A conformal image of the disc, of degree 13 and with twofold symmetry

The region is the image of |z| < 1 under f = z + z³/4 + z⁵/10 + z⁷/14 + z⁹/18 + z¹¹/22 + z¹³/26. Bound the lowest eigenvalue λ of the continuum −∇² with a hard wall.

Bounds are rounded outwards (lower ones down, upper ones up). Gaps and percentages come from the printed bounds.

Here f′ = 1 + 3z²/4 + z⁴/2 + z⁶/2 + z⁸/2 + z¹⁰/2 + z¹²/2. As (1 − z²)f′ = 1 − z²/4 − z⁴/4 − z¹⁴/2 has a positive real part, f is close-to-convex and so one-to-one (Kaplan). Pulled back to the disc, with z = r exp(iθ), the problem is −∇²ψ = λ|f′|²ψ. The area is π(1 + 3/16 + 1/20 + 1/28 + 1/36 + 1/44 + 1/52) ≤ 1.34296π, so with j = 2.4048255…, Faber–Krahn gives λ ≥ j²/1.34296 ≥ 4.306. The trial state 1 − r² gives λ ≤ 1/(1/6 + 3/320 + 1/840 + 1/2016 + 1/3960 + 1/6864 + 1/10920) ≤ 5.612. The torsion function solves −∇²w₁ = |f′|² term by term:

source | term of w₁ | ∫source×w₁/π
1 | (1 − r²)/4 | 0.141429
9r⁴/16 | (1 − r⁶)/64 | 0.013885
r⁸/4 | (1 − r¹⁰)/400 | 0.002532
r¹²/4 | (1 − r¹⁴)/784 | 0.001379
r¹⁶/4 | (1 − r¹⁸)/1296 | 0.000868
r²⁰/4 | (1 − r²²)/1936 | 0.000597
r²⁴/4 | (1 − r²⁶)/2704 | 0.000436
3r²/2 × cos 2θ | (r² − r⁴)/8 × cos 2θ | 0.010689
3r⁶/4 × cos 2θ | (r² − r⁸)/80 × cos 2θ | 0.002241
r¹⁰/2 × cos 2θ | (r² − r¹²)/280 × cos 2θ | 0.000825
r¹⁴/2 × cos 2θ | (r² − r¹⁶)/504 × cos 2θ | 0.000524
r¹⁸/2 × cos 2θ | (r² − r²⁰)/792 × cos 2θ | 0.000363
r²²/2 × cos 2θ | (r² − r²⁴)/1144 × cos 2θ | 0.000267
r⁴ × cos 4θ | (r⁴ − r⁶)/20 × cos 4θ | 0.001470
3r⁸/4 × cos 4θ | (r⁴ − r¹⁰)/112 × cos 4θ | 0.000616
r¹²/2 × cos 4θ | (r⁴ − r¹⁴)/360 × cos 4θ | 0.000263
r¹⁶/2 × cos 4θ | (r⁴ − r¹⁸)/616 × cos 4θ | 0.000183
r²⁰/2 × cos 4θ | (r⁴ − r²²)/936 × cos 4θ | 0.000135
r⁶ × cos 6θ | (r⁶ − r⁸)/28 × cos 6θ | 0.000584
3r¹⁰/4 × cos 6θ | (r⁶ − r¹²)/144 × cos 6θ | 0.000280
r¹⁴/2 × cos 6θ | (r⁶ − r¹⁶)/440 × cos 6θ | 0.000130
r¹⁸/2 × cos 6θ | (r⁶ − r²⁰)/728 × cos 6θ | 0.000095
r⁸ × cos 8θ | (r⁸ − r¹⁰)/36 × cos 8θ | 0.000271
3r¹²/4 × cos 8θ | (r⁸ − r¹⁴)/176 × cos 8θ | 0.000141
r¹⁶/2 × cos 8θ | (r⁸ − r¹⁸)/520 × cos 8θ | 0.000069
r¹⁰ × cos 10θ | (r¹⁰ − r¹²)/44 × cos 10θ | 0.000133
3r¹⁴/4 × cos 10θ | (r¹⁰ − r¹⁶)/208 × cos 10θ | 0.000073
r¹² × cos 12θ | (r¹² − r¹⁴)/52 × cos 12θ | 0.000053

The last column adds up to m₁ ≤ 0.18054. The disc with the same torsional rigidity πm₁ has a lower level (Kohler-Jobin), so λ ≥ j²/√(8m₁) ≥ 4.8121. Iterate −∇²wₙ₊₁ = |f′|²wₙ exactly, with mₙ = ∫|f′|²wₙ/π and m₀ = area/π. Then wₙ has the energy m₂ₙ₋₁/m₂ₙ, an upper bound, and the variance m₂ₙ₋₂/m₂ₙ − (m₂ₙ₋₁/m₂ₙ)². From below, Payne–Rayner's (∫ψ)² ≥ (4π/λ)∫ψ² gives λ²ⁿ⁺¹ ≥ 4/m₂ₙ, and Temple can use λ₂ ≥ 8.61, twice Faber–Krahn's bound (Krahn–Szegő).

n | m₂ₙ₋₁ | m₂ₙ | variance | Payne–Rayner | Temple | upper | Temple's gap/upper | time so far
1 | 0.180532 | 0.0325595 | 10.503 | 4.9711 | 2.118 | 5.545 | 62% | 9 ms
2 | 0.00609632 | 0.00115128 | 0.24 | 5.1071 | 5.222 | 5.2953 | 1.4% | 60 ms
3 | 0.000217954 | 4.12947×10⁻⁵ | 0.022 | 5.1559 | 5.2714 | 5.2781 | 0.13% | 0.2 s

The best mixtures of the first two, three and four iterates put λ in [5.240, 5.283], [5.27512, 5.27596] and [5.275900, 5.275904]. Against the last upper bound, Faber–Krahn is 18% too low, and Kohler-Jobin 8.8%.